A Delsarte–Yudin test of a cyclic code of length 21 and dimension 8 over GF(2) as a ground state of 1/(r² + 2) on S²⁰

N = 256 classical particles lie on the unit sphere in ℝ²¹, and r is the chord between two. The energy E sums 1/(r² + 2) over all 32640 pairs, and E₀ is its minimum. The candidate is the sequences of length 21 over GF(2) that obey the linear recurrence with characteristic polynomial z⁸ + z⁷ + z⁵ + z² + 1, with each symbol replaced by ±1 and the whole vector normalized.

Bounds are rounded outwards (lower ones down, upper ones up). Unlike other decimals, differences from a bound (also as percentages) use its printed value, and shares of the slack are rounded so that they add up.

Words that differ in w places have the inner product 1 − (2/21)w. The code is linear, and listing it gives each word's partners as 21 at w = 6, 21 at w = 8, 126 at w = 10, 42 at w = 12, 45 at w = 14.

With t = x·y = 1 − r²/2, a pair has f(t) = 1/(4 − 2t). The zonal polynomials of S²⁰ are P₁ = t, P₂ = (21t² − 1)/20, P₃ = (23t³ − 3t)/20, P₄ = (575t⁴ − 138t² + 3)/440, P₅ = (135t⁵ − 50t³ + 3t)/88, … Decimals are calculated from unrounded values, and then rounded.
t | partners n | f | P₂ | P₃ | P₄ | P₅
−1/3 | 45 | 3/14 | 1/15 | 1/135 | −53/4455 | 1/297
−1/7 | 42 | 7/30 | −1/35 | 31/1715 | 127/132055 | −611/184877
1/21 | 126 | 21/82 | −1/21 | −65/9261 | 1189/194481 | 709/453789
5/21 | 21 | 21/74 | 1/105 | −187/9261 | −0.0067620 | 8095/4991679
3/7 | 21 | 7/22 | 1/7 | 9/343 | −177/26411 | −1467/184877
So E/N = ½ Σ n f = 32.17621. The candidate's structure factors S_k = 1 + Σ n P_k are S₁ = 0, S₂ = 0, S₃ = 2944/2205, S₄ = 101120/101871, S₅ = 256000/237699, so it's a 2-design. Any configuration's S_k are sums of squares, and for h = Σ c_k P_k,
2E/N = 256c₀ − h(1) + Σ n (f − h) + Σ_(k≥1) c_k S_k.
A bound needs h ≤ f and c₁, c₂, … ≥ 0.

In an ideal 4-design, the 255 partners would have Σt = −1, Σt² = 235/21, Σt³ = −1, Σt⁴ = 95/161. Radau quadrature puts them at −1 and the roots of 2461t² + 206t − 107, that is at −1, −0.2545, 0.1708, with weights 0.02, 104.7, 150.28. Let h touch f nearby. The divided differences of f at −1, −1/4, −1/4, 1/5, 1/5 are
order 0: 1/6, 2/9, 2/9, 5/18, 5/18
order 1: 2/27, 8/81, 10/81, 25/162
order 2: 8/243, 40/729, 50/729
order 3: 40/2187, 200/6561
order 4: 200/19683
Newton's products expand as
t + 1 = 1 + P₁
(t + 1)(t + 1/4) = 25/84 + (5/4) P₁ + (20/21) P₂
(t + 1)(t + 1/4)² = 15/112 + (255/368) P₁ + (10/7) P₂ + (20/23) P₃
(t + 1)(t + 1/4)²(t − 1/5) = 1/161 + (11/92) P₁ + (67/140) P₂ + (26/23) P₃ + (88/115) P₄
So h = 0.2530516 + (116903/905418) P₁ + (8590/137781) P₂ + (12400/452709) P₃ + (3520/452709) P₄. The slack f − h = (200/19683)(t + 1)(t + 1/4)²(t − 1/5)²/(2 − t) is nonnegative on [−1, 1). Hence E₀/N ≥ (256c₀ − h(1))/2 ≈ (256 × 0.2530516 − 18883/39366)/2, and
32.1507 ≤ E₀/N ≤ 32.1763.

These bounds differ by 0.0256, which is 28% of the 0.0913 saved over random positions. Of the slack, 0.5% comes from t = −1/3, 0.4% from t = −1/7, 2.8% from t = 1/21, 0.1% from t = 5/21, 9.2% from t = 3/7, 71.8% from S₃ and 15.2% from S₄.

Lower degrees give 31.81 (degree 1, contacts at −0.004), 32.04 (degree 2, contacts at −1, 0.04) and 32.150 (degree 3, contacts at −0.256, 0.17).